Rydberg blockade on a 14-site patch of the honeycomb lattice, at detuning Δ = 1

14 atoms sit on a triangular grid of spacing 1 (dots are empty):
 .   .   .   .   .   1
   2   3   .   4   5
 6   .   7   8   .   9
  10  11   .  12  13
 .   .   .   .   .  14
A radius of 1.3 blockades 15 pairs: 1–5, 2–3, 2–6, 3–7, 4–5, 4–8, 5–9, 6–10, 7–8, 7–11, 8–12, 9–13, 10–11, 12–13, 13–14. No such pair may be doubly excited. In units of half the Rabi frequency, H = −Σ σˣᵢ − Δk on the allowed configurations, where k counts excited atoms and Δ = 1. Bound the lowest energy E₀.

Bounds, including those on Hψ/ψ, ⟨k⟩ and the cliques' levels, are rounded outwards (lower ones down, upper ones up). Widths come from the printed bounds.

Keeping the blockade only inside the cliques {1,5}, {2,6}, {3,7}, {4,8}, {9}, {10,11}, {12}, {13,14} enlarges the space, which can only lower the energy. Each clique is then a superatom whose drive grows as √size, with lowest level −(1 + √(1 + 4×2))/2 = −2 and −(1 + √(1 + 4×1))/2 > −1.619, so E₀ ≥ −6×2 − 2×1.619 = −15.238.

Off-diagonal elements are ≤ 0, so E₀ ≥ min Hψ/ψ for any ψ > 0 (Barta). The N(k) configurations with k excitations leave at most F(k) atoms free to be excited. Take ψ = 1ᵏ. Then Hψ/ψ (last column) is lowest for an excited set that leaves the most free:
k | N | such a set | its free atoms | F | −k − k − F ≥
0 | 1 | {} | {1…14} | 14 | −14
1 | 14 | {1} | {2,3,4,6…14} | 12 | −14
2 | 76 | {1,4} | {2,3,6,7,9…14} | 10 | −14
3 | 204 | {1,9,14} | {2,3,4,6,7,8,10,11,12} | 9 | −15
4 | 288 | {1,4,9,12} | {2,3,6,7,10,11,14} | 7 | −15
5 | 215 | {1,4,9,12,14} | {2,3,6,7,10,11} | 6 | −16
6 | 87 | {1,2,4,9,12,14} | {7,10,11} | 3 | −15
7 | 20 | {1,2,4,7,9,10,12} | {14} | 1 | −15
8 | 2 | {1,2,4,7,9,10,12,14} | {} | 0 | −16
So this ψ gives E₀ ≥ −16.00. From above, ψ = 1.5ᵏ weights the rows by N×2.25ᵏ ≈ 1, 31.5, 385, 2324, 7381, 12,398, 11,288, 5839, 1314. The unrounded weights give ⟨k⟩ ≥ 5.3318, so E₀ ≤ −(1 + 2/1.5)⟨k⟩ ≤ −12.44.

Now let ψ be any function of k. Barta gives E₀ ≥ −15.29 if every ratio r(k) = ψ(k+1)/ψ(k) has F(k)r(k) ≤ 15.29 − k − k/r(k−1). Rounding each down:
  r(0) = 15.29/14 → 1.092
  r(1) = (15.29 − 1 − 1/1.092)/12 → 1.114
  r(2) = (15.29 − 2 − 2/1.114)/10 → 1.149
  r(3) = (15.29 − 3 − 3/1.149)/9 → 1.075
  r(4) = (15.29 − 4 − 4/1.075)/7 → 1.081
  r(5) = (15.29 − 5 − 5/1.081)/6 → 0.944
  r(6) = (15.29 − 6 − 6/0.944)/3 → 0.978
  r(7) = (15.29 − 7 − 7/0.978)/1 → 1.132
and finally 15.29 − 8 − 8/1.132 ≈ 0.22 ≥ 0. This is a tridiagonal eigenproblem with squared off-diagonals (k+1)F(k) = 14, 24, 30, 36, 35, 36, 21, 8. Rayleigh's upper bound replaces F(k) by its mean (k+1)N(k+1)/N(k), giving 14, 2²×76/14 ≈ 21.7, 3²×204/76 ≈ 24.2, 4²×288/204 ≈ 22.6, 5²×215/288 ≈ 18.7, 6²×87/215 ≈ 14.6, 7²×20/87 ≈ 11.3, 8²×2/20 ≈ 6.40.

Or each excited atom brings its own factor:
atoms | neighbours | factor | true occupation ≈
1, 14 | 1: {5} | 1.39 | 0.72
2, 10 | 2: {3,6} | 1 | 0.28
3, 11 | 3: {2,7} | 1 | 0.34
4, 12 | 4: {5,8} | 1.39 | 0.69
6 | 6: {2,10} | 1 | 0.33
9 | 9: {5,13} | 1.39 | 0.71
5, 13 | 5: {1,4,9} | 0.54 | 0.002
7 | 7: {3,8,11} | 1 | 0.28
8 | 8: {4,7,12} | 0.54 | 0.01
Of the 907 configurations, none is worse than the first of these three:
  {1,4,9,12,14} excited, {2,3,6,7,10,11} free: −5 − 5/1.39 − 6×1 ≥ −14.598
  {1,3,4,6,9,11,12,14} excited, none free: −8 − 5/1.39 − 3/1 ≥ −14.598
  {1,2,4,7,9,10,12,14} excited, none free: −8 − 5/1.39 − 3/1 ≥ −14.598
So E₀ ≥ −14.598, against −16.00 with one factor.

Barta's and Rayleigh's bounds, each optimized separately, with parameters counted after symmetry and widths relative to the 5.2576 that driving provably gains below −8:
  ψ(k), from the two tridiagonal eigenvalues (8 parameters): [−15.2851, −12.5150], 53%
  a factor per excited atom (9 parameters): [−14.5850, −13.1497], 27%
  × a function of k (16 parameters): [−14.3862, −13.1537], 23%
  × a factor per free atom (24 parameters, 0.2 s): [−13.3726, −13.2416], 2.5%
  × pair factors at distance 2 in the blockade graph (31 parameters, 0.2 s): [−13.3461, −13.2420], 2.0%
  eigenvector (all 907 configurations): [−13.2577, −13.2576]

Elsewhere ψ(k) gives [−3.16, −3.00] at Δ = −4, [−10.65, −8.51] at Δ = 0, [−20.88, −18.77] at Δ = 2 and [−160.41, −160.31] at Δ = 20. For large Δ the ends approach −8Δ − 8/Δ and −8Δ − 6.40/Δ.